Cutting an acyclic C₁₀H₁₂ hydrocarbon into fragments: lower bounds in the extended Hubbard model

The molecule is C₁₀H₁₂, with the SMILES C=CC=CC(=C)C(=C)C=C. Its 10 carbons, numbered in that order, have one π orbital each, and the nine bonds are 1–2–3–4–5–6, 7–8, 9–10, 5–7 and 7–9. The Hamiltonian is H = −t Σ hᵢⱼ + U Σ nᵢ↑nᵢ↓ + V Σ (nᵢ − 1)(nⱼ − 1), where hᵢⱼ = Σσ (c†ᵢσ cⱼσ + h.c.) hops along a bond. Here t = 1, U = 3 and V = 1 on the bonds, so energies are in units of t.

We bound E₀, the lowest energy of this finite lattice model with 10 π electrons, using interacting pieces of at most six atoms.

Bounds are rounded outwards (lower ones down, upper ones up). Gaps and percentages come from the printed numbers.

From above, the best determinant found, which breaks spin symmetry with |n↑ − n↓| up to 0.66, gives −6.736 and a Lanczos vector of spin 0 over 63,504 determinants gives E₀ ≤ −7.636, with a hopping energy of −10.8. For a lower bound, put xᵢ = nᵢ − 1 and qᵢ = xᵢ²/2. Since Σxᵢ = 0, the on-site terms equal 3Σqᵢ. If H is cut into pieces, E₀ is at least the sum of their lowest eigenvalues, each taken over all electron numbers N and spins S (Anderson's bound).

Start with the stars (an atom and its neighbours). A piece that lies inside a larger one is dropped. Each term is shared equally among those of the six pieces that contain it. Like pieces share a row.

piece | how many | N, S | energy ≥
−h₁₂ − (1/2)h₂₃ + 3q₁ + (3/2)q₂ + q₃ + x₁x₂ + (1/2)x₂x₃ | 2 | 3, 1/2 | −1.63648
−(1/2)(h₂₃ + h₃₄) + (3/2)q₂ + q₃ + q₄ + (1/2)(x₂x₃ + x₃x₄) | 1 | 3, 1/2 | −1.04355
−(1/2)(h₃₄ + h₄₅) + q₃ + q₄ + q₅ + (1/2)(x₃x₄ + x₄x₅) | 1 | 3, 1/2 | −1.10074
−(1/2)(h₄₅ + h₅₇) − h₅₆ + q₄ + q₅ + q₇ + 3q₆ + (1/2)(x₄x₅ + x₅x₇) + x₅x₆ | 1 | 4, 1 | −1.91573
−(1/2)(h₅₇ + h₇₉) − h₇₈ + q₅ + q₇ + 3q₈ + (3/2)q₉ + (1/2)(x₅x₇ + x₇x₉) + x₇x₈ | 1 | 4, 1 | −1.89201

So E₀ ≥ −2×1.63648 − 1.04355 − 1.10074 − 1.91573 − 1.89201 = −9.22499. The pieces' ground states disagree: ⟨h₄₅⟩ is 0.75 in {4, 5, 6, 7} but 1.36 in {3, 4, 5} (the trial state has 0.77), and ⟨q₇⟩ is 0.049 in {7, 9, 10} but 0.212 in {5, 7, 8, 9} (the trial state has 0.179). Moving a little of a term to the piece where it contributes the higher energy raises the sum.

The next table tunes the shares, then adds a free-electron piece that spans the whole graph (its minimum is −Σ|one-electron levels|), and then lets overlapping pieces trade terms Sᵢ·Sⱼ, xᵢxⱼ and longer hops that cancel in the sum.

pieces | how many | atoms in each | equal | tuned | free piece | trades | gap/hopping energy | seconds
bonds | 9 | 2 | −15.353 | −15.249 | −10.600 | −10.600 | 27% | 1.6
stars | 6 | 3–4 | −9.225 | −8.092 | −8.092 | −8.092 | 4.2% | 2.3
connected triples | 10 | 3 | −10.205 | −8.958 | −8.706 | −8.695 | 9.8% | 2.8
connected sets of four | 12 | 4 | −10.293 | −8.031 | −8.031 | −7.907 | 2.5% | 11
bonds with all their neighbours | 5 | 4–6 | −9.147 | −7.893 | −7.893 | −7.796 | 1.5% | 9.7

For the bonds with all their neighbours, the three steps remove 83%, 0% and 6% of the equal shares' gap.

Here is a whole certificate on the bonds with all their neighbours, with the shares from the column “tuned” rounded. A piece's slack is its mean in the trial state less its bound.

piece | copies | N, S | energy ≥ | slack
−h₁₂ − 0.89h₂₃ − 0.36h₃₄ + 3q₁ + 2.96q₂ + 2.37q₃ − 0.67q₄ + x₁x₂ + 1.01x₂x₃ + 0.12x₃x₄ | 1 | 3, 1/2 or 5, 1/2 | −2.137 | 0.065
−0.11h₂₃ − 0.16h₃₄ − 0.01h₄₅ + 0.04q₂ + 0.41q₃ + 0.43q₄ + 0.02q₅ − 0.01x₂x₃ + 0.14x₃x₄ + 0.12x₄x₅ | 1 | 4, 0 | −0.266 | 0.034
−0.48(h₃₄ + h₅₇) − 0.99(h₄₅ + h₅₆) + 0.22q₃ + 3.24q₄ + 3.04q₅ + 2.98q₆ − 0.08q₇ + 0.74x₃x₄ + 0.88x₄x₅ + 0.99x₅x₆ + 0.47x₅x₇ | 1 | 5, 1/2 | −2.442 | 0.140
−0.01(h₅₆ + h₅₇ + h₇₈) + 0.02(q₅ + q₆) + 0.03(q₇ + q₈) + 0.01(x₅x₆ + x₅x₇ + x₇x₈) | 1 | 4, 0 | −0.032 | 0.005
−0.51h₅₇ − 0.99h₇₈ − (h₇₉ + h₉,₁₀) − 0.08q₅ + 3.05q₇ + 2.97q₈ + 3(q₉ + q₁₀) + 0.52x₅x₇ + 0.99x₇x₈ + x₇x₉ + x₉x₁₀ | 1 | 4, 0 or 6, 0 | −3.027 | 0.023

So E₀ ≥ −2.137 − 0.266 − 2.442 − 0.032 − 3.027 = −7.904. The slacks add up to 0.267, which is this certificate's gap up to rounding, and 52% of that lies in the piece on {3, 4, 5, 6, 7}. The best entry in the table of all the cuts gives −7.796 ≤ E₀ ≤ −7.636.